The one-dimensional exponential model of [Be–He–H]³⁺

Four electrons on a continuous line repel by w(r) = exp(−r/3), in atomic units. Fixed nuclei of charges 4, 2 and 1 at x = −1.5, 0 and 1.5 attract each with v(x) = −4 exp(−|x + 1.5|/3) − 2 exp(−|x|/3) − exp(−|x − 1.5|/3). E is the lowest singlet, and E′ the lowest triplet. Nuclear repulsion is not included.

Bounds, including those on v, orbital energies and Onsager's cost, are rounded outwards (lower ones down, upper ones up). Gaps and the percentage recovered come from the printed numbers.

Cutting the line at ±9 with Neumann conditions can only lower E, and v ≥ −0.459 outside. With one, two, three or four electrons out there, their repulsion dropped and the rest bounded as below, the energy is at least −11.718 − 0.459 = −12.177, −8.952 − 2 × 0.459 = −9.870, −4.857 − 3 × 0.459 = −6.234 or −4 × 0.459 = −1.836. So a lower bound for |x| < 9 holds on the whole line, up to −12.177.

At the nuclei, v(−1.5) = −4 − 2 exp(−0.5) − exp(−1) = −5.581, v(0) = −4 exp(−0.5) − 2 − exp(−0.5) = −5.033 and v(1.5) = −4 exp(−1) − 2 exp(−0.5) − 1 = −3.685. Inside the cuts, orbitals 1 to 4 have energies of at least −4.857, −3.970, −3.150, −2.543. Dropping w gives E ≥ −2 × 4.857 − 2 × 3.970 = −17.654.

Onsager: w is positive definite, so the four electrons with countercharges 1.8, 1.3 and 0.6 at −1.5, 0 and 1.5 have energy ≥ 0, self-terms included. In place of their repulsion, v becomes −2.2 exp(−|x + 1.5|/3) − 0.7 exp(−|x|/3) − 0.4 exp(−|x − 1.5|/3), at a cost of ½(4 + 1.8² + 1.3² + 0.6²)w(0) + 3.12w(1.5) + 1.08w(3) ≤ 6.935. The new levels inside the cuts give E ≥ −2 × 2.234 − 2 × 1.607 − 6.935 = −14.617, recovering 80% of w's effect (about 3.78).

A preliminary trial state gives E ≤ −13.87. Bazley's inequality w ≥ P[P(w + c)⁻¹P]⁻¹P − c holds for any projection P and shift c > 0. If P keeps the orbital products with energy under the cutoff −13.87 + 6c, all others stay at or above −13.87, and a finite matrix gives the bound. Projected singly, the pairs in the orbitals (1,1,2,2), even or odd under exchange, would trade means for harmonic means:
pair | number | ⟨w⟩ | 1/⟨1/(w + 0.2)⟩ − 0.2
(1,1) even | 1 | 0.773 | 0.747
(1,2) odd | 3 | 0.667 − 0.089 ≈ 0.578 | 0.554
(1,2) even | 1 | 0.667 + 0.089 ≈ 0.756 | 0.724
(2,2) even | 1 | 0.649 | 0.589
First order is about −17.654 + 0.773 + 3 × 0.578 + 0.756 + 0.649 ≈ −13.742. The cutoff −12.67 keeps 71 singlets and gives −13.880. The best trial state's main configurations in the first eight orbitals have these uncertified weights.
orbitals | energy | in that matrix's lowest state | in the best trial state
(1,1,2,2) | −2 × 4.857 − 2 × 3.970 = −17.654 | 0.8946 | 0.8931
(1,1,2,4) | −2 × 4.857 − 3.970 − 2.543 = −16.227 | 0.0569 | 0.0577
(1,2,2,3) | −4.857 − 2 × 3.970 − 3.150 = −15.947 | 0.0280 | 0.0283
(1,1,2,3) | −2 × 4.857 − 3.970 − 3.150 = −16.834 | 0.0142 | 0.0143
(1,1,3,3) | −2 × 4.857 − 2 × 3.150 = −16.014 | 0.0050 | 0.0051
(1,2,2,4) | −4.857 − 2 × 3.970 − 2.543 = −15.340 | 0.0003 | 0.0003
(1,2,3,3) | −4.857 − 3.970 − 2 × 3.150 = −15.127 | 0.0003 | 0.0003
all others | – | 0.0007 | 0.0009

Rayleigh–Ritz with walls at ±9 gives upper bounds, and gaps are relative to w's effect, 3.78.
c | cutoff | Neumann states | lower | upper | gap | time
0.2 | −12.67 | 71 | −13.8793 | −13.8737 | 0.15% | 90 ms
0.5 | −10.87 | 222 | −13.8765 | −13.8741 | 0.063% | 0.15 s
1 | −7.87 | 1020 | −13.87515 | −13.87429 | 0.023% | 0.82 s
At the fixed cutoff −10.87, c = 0.025 gives −13.8783, c = 0.25 gives −13.8771, c = 0.5 gives −13.8765 and c = 0.55 gives only the omitted states' −10.87 − 6 × 0.55 = −14.17. Altogether −13.87515 ≤ E ≤ −13.87429.

The same method encloses the other state.
state | bound without w (inside the cuts) | main orbitals and weight | lower | upper | minus E
lowest triplet | −16.834 | (1,1,2,3), 87% | −13.3554 | −13.3541 | [0.51889, 0.52105]

Moving the three nuclei gives:
spacings | nuclear repulsion | that plus E | E′ − E
0.5, 0.5 | 10w(0.5) + 4w(1) = 11.3309 | [−3.9643, −3.9631] | [0.5765, 0.5794]
1, 1 | 10w(1) + 4w(2) = 9.2190 | [−5.4523, −5.4506] | [0.5768, 0.5800]
1.5, 1.5 | 10w(1.5) + 4w(3) = 7.536824 | [−6.33833, −6.33746] | [0.51889, 0.52105]
2, 2 | 10w(2) + 4w(4) = 6.1886 | [−6.8765, −6.8750] | [0.4541, 0.4573]
3, 3 | 10w(3) + 4w(6) = 4.2201 | [−7.4122, −7.4103] | [0.3444, 0.3494]
The total falls at each step outwards.